Which solvable potential comes closest to an attractive power law?

In the continuum in three dimensions, H = −∇² + V(r) (ħ = 1, mass ½), with V(r) = −1/r^(1/4). With n radial nodes, bound the levels (n = 0, ℓ = 0), (n = 1, ℓ = 0), (n = 0, ℓ = 2) and (n = 1, ℓ = 1) by pointwise comparison with solvable potentials. Errors, in brackets, are relative to the binding energy.

Bounds are rounded outwards (lower ones down, upper ones up). Errors and the gap come from the printed numbers.

Let U be V plus the centrifugal term. If U − W ≥ c everywhere, min–max puts each level above c plus W's level, and U − W ≤ c puts it below. Each c is proved in interval arithmetic, for rounded parameters. Only some of the forms tried are listed. On each side the last is the best, leaving aside any that barely improves on a simpler one. Errors are measured from the middle of the node count's interval.

For n = 0, ℓ = 0, U = −1/r^(1/4), and a validated node count gives −0.62137 < E < −0.62136.
- The Coulomb form, W = s(s − 1)/r² − b/r, has the level −b²/(2n + 2s)². With s = 1 and b = 0.607: W = −0.607/r and U − W ≥ −0.5581, tightest at r ≈ 3.3. Adding −(0.607/2)² ≈ −0.0921 gives E ≥ −0.651 (4.8%).
- The Pöschl–Teller form, W = α²s(s − 1)/sinh²(αr) − α²b(b + 1) sech²(αr), has the level −α²(b − s − 2n)² if b > s + 2n. With α = 0.26, s = 0.83 and b = 1.66: W = −0.00953836/sinh²(0.26r) − 0.29849456 sech²(0.26r) and U − W ≥ −0.5895, tightest at r ≈ 1.2 and 5.5. Adding −(0.26·0.83)² ≈ −0.0466 gives E ≥ −0.637 (2.5%).
- From below, the search found no gain from moving s away from 1 in the Coulomb form.
- The oscillator form, W = s(s − 1)/r² + b²r², has the level b(4n + 2s + 1). With s = 1 and b = 0.0546: W = 0.00298116r² and U − W ≤ −0.7428, tightest at r ≈ 5.3. Adding 0.0546·3 ≈ 0.1638 gives E ≤ −0.579 (6.8%).
- The trigonometric Rosen–Morse form, W = s(s − 1)α²/sin²(αr) − bα cot(αr), has the level −b²/(2n + 2s)² + α²(n + s)² inside a wall at π/α. With α = 0.18, s = 1.22 and b = 0.678: W = 0.00869616/sin²(0.18r) − 0.12204 cot(0.18r) and U − W ≤ −0.5848, tightest at r ≈ 1.5 and 6.3. Adding 0.2196² − (0.678/2.44)² ≈ −0.02899 gives E ≤ −0.6137 (1.2%).
- From above, the search found no gain from moving s away from 1 in the oscillator form.
The gap is 3.7%. This is how far the two best curves lie from U:
r | 1.1 | 2.3 | 4.3 | 7.1 | 11
probability inside r | 2% | 15% | 49% | 85% | 98%
Pöschl–Teller, below | 0.0019 | 0.0140 | 0.0043 | 0.0062 | 0.0444
trigonometric Rosen–Morse, above | 0.0081 | 0.0032 | 0.0026 | 0.0005 | 0.0276

For n = 1, ℓ = 0, U = −1/r^(1/4), and a validated node count gives −0.49634 < E < −0.49633.
- Coulomb, with s = 1 and b = 1.1: W = −1.1/r and U − W ≥ −0.4577, tightest at r ≈ 7.2. Adding −(1.1/4)² ≈ −0.0756 gives E ≥ −0.534 (7.6%).
- Pöschl–Teller, with α = 0.14, s = 0.74 and b = 3.72: W = −0.00377104/sinh²(0.14r) − 0.34414464 sech²(0.14r) and U − W ≥ −0.4922, tightest at r ≈ 1.4 and 12. Adding −(0.14·0.98)² ≈ −0.01882 gives E ≥ −0.512 (3.2%).
- Oscillator, with s = 1 and b = 0.0183: W = 0.00033489r² and U − W ≤ −0.5826, tightest at r ≈ 14. Adding 0.0183·7 ≈ 0.1281 gives E ≤ −0.454 (8.5%).
- Trigonometric Rosen–Morse, with α = 0.096, s = 1.39 and b = 0.966: W = 0.0049959936/sin²(0.096r) − 0.092736 cot(0.096r) and U − W ≤ −0.50081, tightest at r ≈ 1.9 and 14. Adding 0.22944² − (0.966/4.78)² ≈ 0.01180 gives E ≤ −0.4890 (1.5%).

For n = 0, ℓ = 2, U = −1/r^(1/4) + 6/r², and a validated node count gives −0.467761 < E < −0.467760.
- Coulomb, with s = 3 and b = 1.56: W = 6/r² − 1.56/r and U − W ≥ −0.40739, tightest at r ≈ 12. Adding −(1.56/6)² ≈ −0.06760 gives E ≥ −0.4750 (1.5%).
- Pöschl–Teller, with α = 0.07, s = 2.45 and b = 5.33: W = 0.01740725/sinh²(0.07r) − 0.16532061 sech²(0.07r) and U − W ≥ −0.42835, tightest at r ≈ 7.6 and 16. Adding −(0.07·2.88)² ≈ −0.04064 gives E ≥ −0.4690 (0.26%).
- Oscillator, with s = 3 and b = 0.0183: W = 6/r² + 0.00033489r² and U − W ≤ −0.5826, tightest at r ≈ 14. Adding 0.0183·7 ≈ 0.1281 gives E ≤ −0.454 (2.9%).
- Trigonometric Rosen–Morse, with α = 0.053, s = 3.54 and b = 1.82: W = 0.0252574044/sin²(0.053r) − 0.09646 cot(0.053r) and U − W ≤ −0.436376, tightest at r ≈ 7.9 and 16. Adding 0.18762² − (1.82/7.08)² ≈ −0.030880 gives E ≤ −0.46725 (0.11%).

For n = 1, ℓ = 1, U = −1/r^(1/4) + 2/r², and a validated node count gives −0.45305 < E < −0.45304.
- Coulomb, with s = 2 and b = 1.57: W = 2/r² − 1.57/r and U − W ≥ −0.4066, tightest at r ≈ 12. Adding −(1.57/6)² ≈ −0.0685 gives E ≥ −0.476 (5.1%).
- Pöschl–Teller, with α = 0.078, s = 1.55 and b = 5.54: W = 0.00518661/sinh²(0.078r) − 0.2204330544 sech²(0.078r) and U − W ≥ −0.4335, tightest at r ≈ 4.1 and 19. Adding −(0.078·1.99)² ≈ −0.02409 gives E ≥ −0.4576 (1.0%).
- Oscillator, with s = 2 and b = 0.0135: W = 2/r² + 0.00018225r² and U − W ≤ −0.5445, tightest at r ≈ 18. Adding 0.0135·9 ≈ 0.1215 gives E ≤ −0.423 (6.6%).
- Trigonometric Rosen–Morse, with α = 0.058, s = 2.54 and b = 1.57: W = 0.0131586224/sin²(0.058r) − 0.09106 cot(0.058r) and U − W ≤ −0.44383, tightest at r ≈ 19. Adding 0.20532² − (1.57/7.08)² ≈ −0.00702 gives E ≤ −0.4508 (0.50%).

By these comparisons, the step from (n = 1, ℓ = 0) up to (n = 0, ℓ = 2) is between 0.020 and 0.045, which proves their order.